Seven quantum particles joined as a network of 10 bonds: bounds from springs

Seven distinguishable particles of mass 1 move in the one-dimensional continuum at zero total momentum. They are bonded along 16, 17, 23, 27, 37, 45, 47, 56, 57, 67, and H = Σpᵢ²/2mᵢ + Σ_bonds v(r), with ħ = 1. Bound the ground-state energy E for v = √r and v = r.

Bounds are rounded outwards (lower ones down, upper ones up), and the constants in their formulas in the safe direction. Percentages come from the printed numbers.

If the kinetic energy is at least Σap², with each p conjugate to its bond, then E is at least the sum of the lowest levels e(a) of ap² + v. The naive split divides each particle's 1/2m equally among its bonds. Any springs kr²/2 on the bonds give a split that wastes nothing: if their ground state has ⟨r²⟩ = (1/2)D on a bond, then a = kD²/2 and p = Σₗ⟨rₗ·r⟩pₗ/⟨r²⟩ (optimized Hall–Post). In the tables D, a and e are rounded down in turn, and sums count each bond of a row. For k = 1 the normal modes' z = ω² solve (z − 1)(z − 3)²(z − 7)(z² − 6z + 7) = 0, and are 1, 1.59, 3, 3, 4.41, 7, so Σω = ΣD ≈ 10.47.
bonds | naive a | D | a
16, 45 | 1/4 + 1/6 = 5/12 | 1.099904 | 0.604894
17, 47 | 1/4 + 1/12 = 1/3 | 1.042386 | 0.543284
23 | 1/4 + 1/4 = 1/2 | 1.154700 | 0.666666
27, 37 | 1/4 + 1/12 = 1/3 | 1.062967 | 0.564949
56 | 1/6 + 1/6 = 1/3 | 1.045107 | 0.546124
57, 67 | 1/6 + 1/12 = 1/4 | 0.929906 | 0.432362

For v = √r, scaling gives e(a) ≥ 1.05961 a^(1/5). The best springs obey k ∝ 1/D^(3/4), solved by iteration (0.06 s) and rounded.
bond | naive e | e at k = 1 | tuned k | D | a | e
16 (×2) | 0.8894 | 0.95825 | 0.86 | 1.16764 | 0.58625 | 0.95227
17 (×2) | 0.8505 | 0.93788 | 0.9 | 1.09783 | 0.54235 | 0.93756
23 | 0.9224 | 0.97707 | 0.81 | 1.26491 | 0.64799 | 0.97153
27 (×2) | 0.8505 | 0.94525 | 0.88 | 1.13825 | 0.57006 | 0.94695
56 | 0.8505 | 0.93886 | 0.91 | 1.08474 | 0.53538 | 0.93514
57 (×2) | 0.8030 | 0.89601 | 1 | 0.95531 | 0.45630 | 0.90572
Summing over bonds gives E ≥ 8.5597 (naive), 9.39071 (k = 1) and 9.39167 (tuned k). Parabolas α + 0.8 kr²/2 that touch v lie above it, so envelope theory gives Σα + (1/2)Σω ≤ 6.6474 + 4.9551 × √0.8, and E ≤ 11.0794. A Gaussian with variances sD has ⟨H⟩ ≤ 1.2388/s + 8.4277 s^(1/4), so E ≤ 9.4731 at s = 0.654. Write it as exp(−ρ²/4s). Any function of this hyperradius ρ sees at most −0.82587∇² + 5.5600 √ρ in 6 dimensions, the operator that reproduces those terms, so E ≤ 9.4492.
Thus 9.39167 ≤ E ≤ 9.4492. Relative to the best upper bound, the three splits fall short by 9.4%, 0.62% and 0.61%, and the envelope misses by 17%. Tuning the springs closes 2% of the gap left at k = 1.

For v = r, scaling gives e(a) ≥ 1.01879 a^(1/3). The best springs obey k ∝ 1/√D, solved by iteration (0.06 s) and rounded.
bond | naive e | e at k = 1 | tuned k | D | a | e
16 (×2) | 0.7609 | 0.86161 | 0.91 | 1.141489 | 0.592863 | 0.85586
17 (×2) | 0.7063 | 0.83130 | 0.94 | 1.075497 | 0.543646 | 0.83148
23 | 0.8086 | 0.88999 | 0.88 | 1.221694 | 0.656715 | 0.88554
27 (×2) | 0.7063 | 0.84221 | 0.92 | 1.110398 | 0.567172 | 0.84331
56 | 0.7063 | 0.83275 | 0.94 | 1.070644 | 0.538750 | 0.82898
57 (×2) | 0.6417 | 0.77037 | 1 | 0.945927 | 0.447388 | 0.77919
Summing over bonds gives E ≥ 7.1453 (naive), 8.33372 (k = 1) and 8.33420 (tuned k). Parabolas α + 1.65 kr²/2 that touch v lie above it, so envelope theory gives Σα + (1/2)Σω ≤ 3.2423 + 5.0580 × √1.65, and E ≤ 9.7395. A Gaussian with variances sD has ⟨H⟩ ≤ 1.2645/s + 8.3010 √s, so E ≤ 8.3785 at s = 0.453. Functions of its hyperradius see at most −0.84300∇² + 3.5324 ρ in 6 dimensions, so E ≤ 8.3645.
Thus 8.33420 ≤ E ≤ 8.3645. Relative to the best upper bound, the three splits fall short by 15%, 0.37% and 0.36%, and the envelope misses by 16%. Tuning the springs closes 2% of the gap left at k = 1.